Temple's bound with a proved gap for a 12-site piece of the triangular lattice in the Hubbard model

The sites, with one orbital each, lie on a triangular grid:

 1       2   3
   4   5   6   7
 8       9  10
  11  12

The 18 nearest-neighbour bonds are 2–3, 4–5–6–7, 9–10, 11–12, 1–4, 2–5, 2–6, 3–6, 3–7, 4–8, 5–9, 6–9, 6–10, 7–10, 8–11 and 9–12. The Hamiltonian is H = −t Σ hᵢⱼ + U Σ nᵢ↑nᵢ↓, where hᵢⱼ = Σσ (c†ᵢσ cⱼσ + h.c.) hops along a bond. Here t = 1 and U = 3, so energies are in units of t.

With five electrons and total spin 1/2, this finite lattice model has 8,580 multiplets, with energies E₀ ≤ E₁ ≤ …. We bound E₀ from both sides, using only products of the Hamiltonian with vectors.

Bounds are rounded outwards: lower ones (including Temple's ρ) down, and upper ones (the mean energies) up. Differences and percentages come from the printed numbers.

Temple's inequality says that a state with mean energy m and variance σ² gives E₀ ≥ m − σ²/(ρ − m), provided that m < ρ ≤ E₁. It follows from ⟨(H − E₀)(H − ρ)⟩ ≥ 0. A Ritz value for E₁ is an upper bound, so it can't serve as ρ. But the repulsion is positive, so no level Eⱼ falls as U grows, and at U = 0 all are known. The one-electron levels are −3.7229, −1.9203, −1.4187, −1, −0.7993, −0.0176, 0.7696, 1, 1.2997, 1.6580, 1.7996 and 2.3519. Listing their occupations from the lowest up, the free doublets begin:

level | occupations | energy
E₀ | 221 | −12.7051
E₁ | 2201 | −12.2864
E₂ | 212 | −12.2035
E₃ | 22001 | −12.0857
E₄–E₅ | 2111 | −11.7848
E₆–E₇ | 21101 | −11.5841
E₈ | 2102 | −11.3661
E₉ | 220001 | −11.3040
E₁₀ | 2021 | −11.2832
E₁₁–E₁₂ | 21011 | −11.1654

The free E₁ gives ρ = −12.287, but at U = 3 the best trial state has m = −11.575147, which is above it. So start from E₁₁ ≥ −11.166 and raise U in steps, with the start and the steps planned from the numerical low spectrum up to the final U. Eⱼ ≥ x means that at most j levels lie below x, so finding i of them in a window under x leaves at most j − i below the window, there and at all larger U. Residuals verify each value to 10⁻⁴ (0.5 s in all, without the planning).

U | known | eigenvalues found below that | conclusion
0.2 | E₁₁ ≥ −11.166 | −11.1750, −11.2023, −11.2494 | E₈ ≥ −11.250
0.6 | E₈ ≥ −11.250 | −11.2565, −11.2911 | E₆ ≥ −11.292
0.9 | E₆ ≥ −11.292 | −11.3065, −11.3557 | E₄ ≥ −11.356
1.8 | E₄ ≥ −11.356 | −11.3620 | E₃ ≥ −11.363
2.1 | E₃ ≥ −11.363 | −11.3697, −11.4151 | E₁ ≥ −11.416

So ρ = −11.416 is valid at U = 3, whereas such a chain from E₈ or E₉ is estimated to end near −11.54 or −11.53. The trial states are Lanczos vectors grown from the free ground doublet, which has Σ⟨nᵢ↑nᵢ↓⟩ = 0.0102 + 0.0234 + 0.0288 + 0.1139 + 0.0470 + 0.0956 + 0.0264 + 0.0489 + 0.0442 + 0.0251 + 0.0394 + 0.0298 = 0.5327, and so m ≈ −12.7051 + 3×0.5327. The tridiagonal matrix begins with −11.11, −2.85, −0.95, 0.89, −0.88 on its diagonal and 1.82, 3.35, 5.70, 5.61 beside it. Lehmann's bound is Temple's for the vector of the same Krylov space that makes it highest. Widths are shares of the 0.468 that m gains in all.

Lanczos steps | m ≥ E₀ | σ² | ρ − m | Temple | width | Lehmann | width
0 | −11.107 | 3.31 | −0.309 | no bound | – | no bound | –
1 | −11.490 | 0.478 | 0.074 | −18.0 | 1391% | −17.5 | 1284%
2 | −11.541 | 0.174 | 0.125 | −12.94 | 299% | −12.57 | 220%
3 | −11.560 | 0.0668 | 0.144 | −12.03 | 100% | −11.87 | 66%
4 | −11.5697 | 0.0245 | 0.1537 | −11.73 | 34% | −11.68 | 24%
6 | −11.5739 | 0.00430 | 0.1579 | −11.602 | 6.0% | −11.590 | 3.4%
8 | −11.57468 | 0.00115 | 0.15868 | −11.5820 | 1.6% | −11.5783 | 0.77%
10 | −11.5749 | 0.000499 | 0.1589 | −11.5781 | 0.68% | −11.5762 | 0.28%
12 | −11.57505 | 0.000243 | 0.15905 | −11.5766 | 0.33% | −11.57554 | 0.10%
15 | −11.575129 | 0.000065 | 0.159129 | −11.57554 | 0.088% | −11.57527 | 0.030%
20 | −11.575147 | 0.0000036 | 0.159147 | −11.575170 | 0.0049% | −11.575157 | 0.0021%

Taking E₀ ≈ −11.575147, after four steps the upper bound is off by 0.0054 and Temple's by 0.15. The inequality allows the admixed states to sit at ρ, 0.159 above E₀, while their typical excitation energy σ²/(m − E₀) is 0.0245/0.0054 ≈ 4.5. The numerical E₁ ≈ −11.183 in place of ρ would narrow Temple's last bracket by a factor of 2.46. Temple's last bound is −11.575170, and Lehmann's best gives −11.575157 ≤ E₀ ≤ −11.575147. This doublet is nondegenerate, with the next at least 0.159147 higher.